Four neutrons in the 0j15/2 shell with an attraction in J = 14 pairs alone: bounds on the ground state

Four neutrons occupy one j = 15/2 orbit, a finite basis of 16 states. In MeV,
H = −n₁₄,
where n_J counts the pairs of angular momentum J = 0, 2, …, 14. The lowest level thus has as many J = 14 pairs as its quantum numbers permit. Bound E, the lowest of the 86 levels with any total spin I.

After allowing for any numerical error, bounds are rounded outwards (lower ones down, upper ones up), and the certificate's collected terms down. Gaps and percentages come from the printed numbers.

⟨H⟩ depends only on the mean n_J ≥ 0, so minimizing it under any conditions that every state obeys bounds E from below. There are 4·3/2 = 6 pairs, so E ≥ 6·(−1) = −6. That minimum has n₁₄ = 6.

The square of the rank-k multipole operator (k = 1, …, 15) can't be negative. Recoupled into pairs, it is G_k = 4 + 2 Σ R_k(J) n_J ≥ 0, with R_k(J) = −16{15/2 15/2 J; 15/2 15/2 k} (a 6j symbol). With v particles unpaired (the seniority), the quasi-spin Casimir gives n₀ = (4 − v)(14 − v)/32. The levels divide into 1 with v = 0, 7 with v = 2 and 78 with v = 4, so n₀ ≤ 7/4.

Of these 16 inequalities the minimum violates two. Each step imposes the violated one that raises the bound most. Bounds come from the unrounded minima.
1. G₅ = 4 − (25194 n₀ + 9386 n₂ − 8758 n₄ − 7462 n₆ + 6738 n₈ + 4914 n₁₀ − 9438 n₁₂ + 11154 n₁₄)/12597 is −1.31 there. Imposing G₅ ≥ 0 gives E ≥ −5.20, at n₁₂ = 53/66 and n₁₄ = 343/66. In its place, G₄ (which was −1.6) would give −5.45.
2. G₄ = 4 + (529074 n₀ + 297882 n₂ − 57214 n₄ − 233478 n₆ − 82278 n₈ + 179010 n₁₀ + 85722 n₁₂ − 248430 n₁₄)/264537 is −0.620 there. Imposing G₄ ≥ 0 gives E ≥ −4.93, at n₀ ≈ 0.163, n₁₂ ≈ 0.914 and n₁₄ ≈ 4.92.
Now all 16 hold. For a certificate, subtract the conditions with rounded multipliers, collect terms, and give all 6 pairs the lowest coefficient:
H ≥ H − 0.27 G₅ − 0.44 G₄
≥ −2.840 − 0.340 n₀ − 0.295 n₂ − 0.093 n₄ + 0.228 n₆ + 0.281 n₈ − 0.193 n₁₀ − 0.345 n₁₂ − 0.348 n₁₄
≥ −2.840 − 6·0.348 ≥ −4.93.
Leaving out one group at a time, the linear program falls to −5.45 without the odd-rank G_k and to −5.20 without the even-rank G_k, and can spare seniority.

Trial states in this sector bound E from above. The one of seniority 0, with n_J ≈ 1.75, 0.18, 0.32, 0.46, 0.61, 0.75, 0.89, 1.04, gives E ≤ −1.03. The best vector in 86 determinants (20 ms), with n_J ≈ 0, 0, 0, 0, 0, 0.57, 1.71, 3.71, gives E ≤ −3.71. The best vector's excess of 1.22 MeV over −4.93 comes from the certificate's terms (multiplier times value in the unrounded state), led by 0.44·1.46 for G₄ (53%), 0.27·1.78 for G₅ (39%) and 0.155·0.574 for n₁₀ (7%). The other 1% is rounding and smaller terms.

For O of the form a†a†a† (T1) or a†a†a (T2), the three-body terms of O†O + OO† ≥ 0 cancel, which leaves 40 matrix conditions on the n_J, of size ≤ 8. Step 2 violates ten, above all T2 at rank 9/2. That one implies 8 n₀ + 35 n₂ + 62 n₄ + 47 n₆ + 20 n₈ + 35 n₁₀ + 131 n₁₂ − 57 n₁₄ ≥ 0, where step 2 has −159, and this cut alone gives −4.19. With all 40, a minimum (uncertified) has n_J ≈ 0.00, 0.00, 0.00, 0.00, 0.00, 0.49, 1.64, 3.87.
conditions | E ≥ | gap | time
sum rules | −6.00 | 101% | <1 ms
linear program | −4.93 | 54% | 1 ms
+ T1 | −4.93 | 54% | 30 ms
+ T2 | −3.88 | 7.5% | 80 ms
Gaps to the upper bound are shares of the 2.26 MeV of binding below −1.45, the mean energy of all states. So −3.88 ≤ E ≤ −3.71 MeV, with the lower bound from the T2 row, whose own certificate isn't printed.

For neighbouring particle numbers, the two lower bounds and the upper one are:
neutrons | levels | linear program | + T1, T2 | E ≤
2 | 8 | −1.00 | −1.00 | −0.99
3 | 28 | −3.00 | −2.41 | −2.27
4 | 86 | −4.93 | −3.88 | −3.71
5 | 190 | −6.87 | −5.41 | −5.25
6 | 338 | −8.82 | −7.01 | −6.88
The second difference E(3) + E(5) − 2E(4) is therefore between −0.40 and 0.24 MeV. Its sign is left open.